A one-dimensional cluster ABC with contact forces

The real line holds one particle A of mass 2, one particle B of mass 1 and one particle C of mass 1. H = Σpᵢ²/2mᵢ + Σgᵢⱼδ(xᵢ − xⱼ) over three pairs (ħ = 1), where g(AB) = 0, g(AC) = −2 and g(BC) = −1. Is ABC stable, and where is the bottom E of its spectrum?

Decimal bounds, including those on the margin of stability, are rounded outwards (lower ones down, upper ones up). Percentages come from the printed bounds.

A pair of reduced mass μ has the cusp exp(−κ|x|), with κ = −μg: κ(AB) = 0 × 2/3 = 0, κ(AC) = 2 × 2/3 = 4/3 and κ(BC) = 1 × 1/2 = 1/2. So AC is bound at −½ × 4/3 × 2 = −4/3 and BC is bound at −½ × 1/2 × 1 = −1/4.

Hall–Post: the internal kinetic energy is the sum of the pairs' relative ones with weights (mᵢ + mⱼ)/4, and each weight divides that pair's energy. That gives E ≥ −(4/3)/(3/4) − (1/4)/(1/2) = −41/18 ≥ −2.2778.

Barta: E is at least the least Hψ/ψ of any positive ψ. The product ψ of the three cusps cancels every δ, and decays in each gap at the rate a = Σκ of the pairs spanning it. With vᵢ = −∂ᵢ ln ψ/mᵢ, the three orderings up to reflection have
ordering | a | v | Hψ/ψ = −Σ½mv² | probability
ABC | 4/3, 11/6 | −2/3, −1/2, 11/6 | −4/9 − 1/8 − 121/72 = −9/4 | 3/22
ACB | 4/3, 1/2 | −2/3, 5/6, 1/2 | −4/9 − 25/72 − 1/8 = −11/12 | 1/2
BAC | 1/2, 11/6 | −1/2, −2/3, 11/6 | −1/8 − 4/9 − 121/72 = −9/4 | 4/11
The least value, in ABC and BAC, proves E ≥ −9/4 = −2.2500. The probabilities go as 1/Πa, and averaging gives E ≤ −19/12 ≤ −1.5833.

The v need not be a gradient. Squaring ∂ᵢ + mᵢvᵢ proves E ≥ −max Σ½mv² whenever the separation speeds of two neighbours, before and after their exchange, add up to at least −2g: 0 for AB, 4 for AC and 2 for BC. The optimum rounds to this, with v reversed and negated in mirror images.
ordering | v | Σ½mv²
ABC | −0.54, −0.51, 1.59 | 1.6857
ACB | −0.92, 0.96, 0.86 | 1.677
BAC | −0.51, −0.54, 1.58 | 1.66985
In BAC, for instance, BA has −0.03 + 0.03 = 0 with ABC and AC has 2.12 + 1.88 = 4 with BCA. Hence E ≥ −1.6857.

For an upper bound, let the rate in a gap depend freely on the two groups that it separates: a = 1.5 for A–BC, 0.64 for B–AC and 1.7 for C–AB.
ordering | probability | v | Σ½mv² | contacts Σga
ABC | 0.1667 | −0.75, −0.2, 1.7 | 2.028 | −1.7
ACB | 0.4427 | −0.75, 0.86, 0.64 | 1.137 | −3 − 0.64 = −3.64
BAC | 0.3906 | −0.64, −0.53, 1.7 | 1.931 | −3.4
The unrounded entries give E ≤ −1.6274, and sums of 3, 8 and 24 such functions give −1.6363, −1.6423 and −1.6435 (0.35 s).

Against E ≤ −1.6435, relative gaps are 39% for Hall–Post, 37% for Barta and 2.0% for the unrounded v, whose bound is −1.6757 (5 ms). Uncertified, the optimum's multipliers (and the trial state) give probability 0.370 (0.415) to ACB, 0.427 (0.411) to BAC and 0.203 (0.174) to ABC, while ⟨δ⟩ is 0.44 (0.49) for AB, 1.35 (1.35) for AC and 0.64 (0.58) for BC.

Thresholds are −4/3 for B + AC, −1/4 for A + BC and 0 for C + AB. So ABC is stable, by at least 0.3101 and at most 0.3424, against B + AC.